Stability against breakup of charges (+2, −2, −2, +3) of masses (3, 1.5, 1.5, 1) in a plane

Four point charges move in a continuous plane, with H = Σ pᵢ²/2mᵢ + Σᵢ<ⱼ qᵢqⱼ/rᵢⱼ and ħ = 1. Particles 1 to 4 have charges +2, −2, −2, +3 and masses 3, 1.5, 1.5, 1. E is the bottom of the spectrum, at zero total momentum, with identical particles symmetric in space. Labels such as 12 name groups of particles. Is there a bound state, and by how much?

All bounds are rounded outwards (lower ones down, upper ones up), with T and the required −V rounded up. Percentages come from the printed numbers and, except the first trial function's, are rounded down.

By the HVZ theorem the continuum starts at the lowest breakup into two fragments. A trial energy proves binding only against lower bounds on those. A fragment with no attraction counts as 0, and a pair with attraction −g/r and ν = 1/mᵢ + 1/mⱼ has −2g²/ν. Triples are bounded below by a verified local energy (Barta) or by their pairs. Upper bounds come from Gaussians or from their own breakups. Rounded outwards:
12, 13: g = 4, ν = 1, energy −32
24, 34: g = 6, ν = 5/3, energy −43.2
123: [−35.898, −35.667], at least 11% below its pair 12
124, 134: [−43.276, −43.200], not shown to be below its pair 24
234: [−59.689, −59.329], at least 37% below its pair 24

The breakups, up to symmetry, are:
fragments | their charges | energy
12 + 34 | 0, +1 | −75.2
234 + 1 | −1, +2 | [−59.689, −59.329]
124 + 3 | +3, −2 | [−43.276, −43.200]
123 + 4 | −2, +3 | [−35.898, −35.667]
14 + 23 | +5, −4 | 0
The lowest is 12 + 34.

A first trial function is exp(−Σ aᵢⱼrᵢⱼ²), with a₁₂ = a₁₃ = 10, a₂₄ = a₃₄ = 9.0 and the rest zero. Its kinetic energy is Σaν ≈ (2 × 10 × 1 + 2 × 9.0 × 5/3) ≈ 50.0. Each ⟨1/r⟩ is √(2π/Ω), where Ω is the pair's resistance in a network of conductances aᵢⱼ: Ω₁₂ = Ω₁₃ = 0.07632, Ω₁₄ = 0.1056, Ω₂₃ = 0.1053, Ω₂₄ = Ω₃₄ = 0.08187. The potential energy is −8 × 9.073 + 6 × 7.714 + 4 × 7.725 − 12 × 8.760 ≈ −100.5. The total, about −50.5, is 33% short of −75.200.

Sums of such Gaussians, symmetrized and with every aᵢⱼ locally optimized as a random search adds terms, under a growing cap on their widths, give in ball arithmetic the upper bounds U. Margins are relative, and rounded down.
Gaussians | U | margin below −75.200 | seconds
1 | −60.3 | −19.9% | 0.03
3 | −74.3 | −1.20% | 0.09
8 | −80.6 | 7.18% | 0.3
20 | −82.334 | 9.48% | 1.1
60 | −82.723 | 10.0% | 2.2
200 | −82.755 | 10.0% | 9.3

U first passes −75.200 with eight Gaussians. The system is bound, by at least 7.55. A separate splitting of H into triples gives E ≥ −97.07, so the binding energy is at most 21.9.

In the last trial state (⟨1/r⟩ is rounded so as to raise the energy, and ⟨r⟩ is uncertified):
pairs | qᵢqⱼ | ⟨1/r⟩ | ⟨r⟩ | ⟨r⟩ of the pair alone
12, 13 | −4 | 11.679 | 0.180 | 0.125
14 | +6 | 6.1555 | 0.244 | –
23 | +4 | 6.8835 | 0.231 | –
24, 34 | −6 | 11.378 | 0.184 | 0.139
Its potential energy is thus V ≤ −165.50, and its kinetic energy is found to be T ≤ 32.739/m₁ + 31.467/m₂ + 31.467/m₃ + 29.888/m₄. For other masses the same state, best dilated, gives E ≤ −V²/(4T). That proves binding if it's below each breakup whose fragments don't have opposite charges, since a 1/r tail binds any that do. For example:
change | T | E ≤ | those breakups ≥ | verdict
m₁ × 0.8 | 85.486 | −80.10 | −72.74 (12 + 34) | bound
m₁ × 1.25 | 80.575 | −84.98 | −77.49 (12 + 34) | bound
m₂ × 0.8 | 88.002 | −77.81 | −71.28 (13 + 24) | bound
m₂ × 1.25 | 78.562 | −87.16 | −80.13 (12 + 34) | bound
m₄ × 0.8 | 90.229 | −75.89 | −69.57 (12 + 34) | bound
m₄ × 1.25 | 76.780 | −89.18 | −81.10 (12 + 34) | bound
m₂ and m₃ × 0.8 | 93.246 | −73.43 | −66.71 (12 + 34) | bound
m₂ and m₃ × 1.25 | 74.366 | −92.07 | −83.88 (12 + 34) | bound
At the original masses it's enough that −V ≥ 157.78 > √(4 × 82.757 × 75.200). The repulsions add up to at most 64.47 and can only raise thresholds, so they could all be 11% stronger.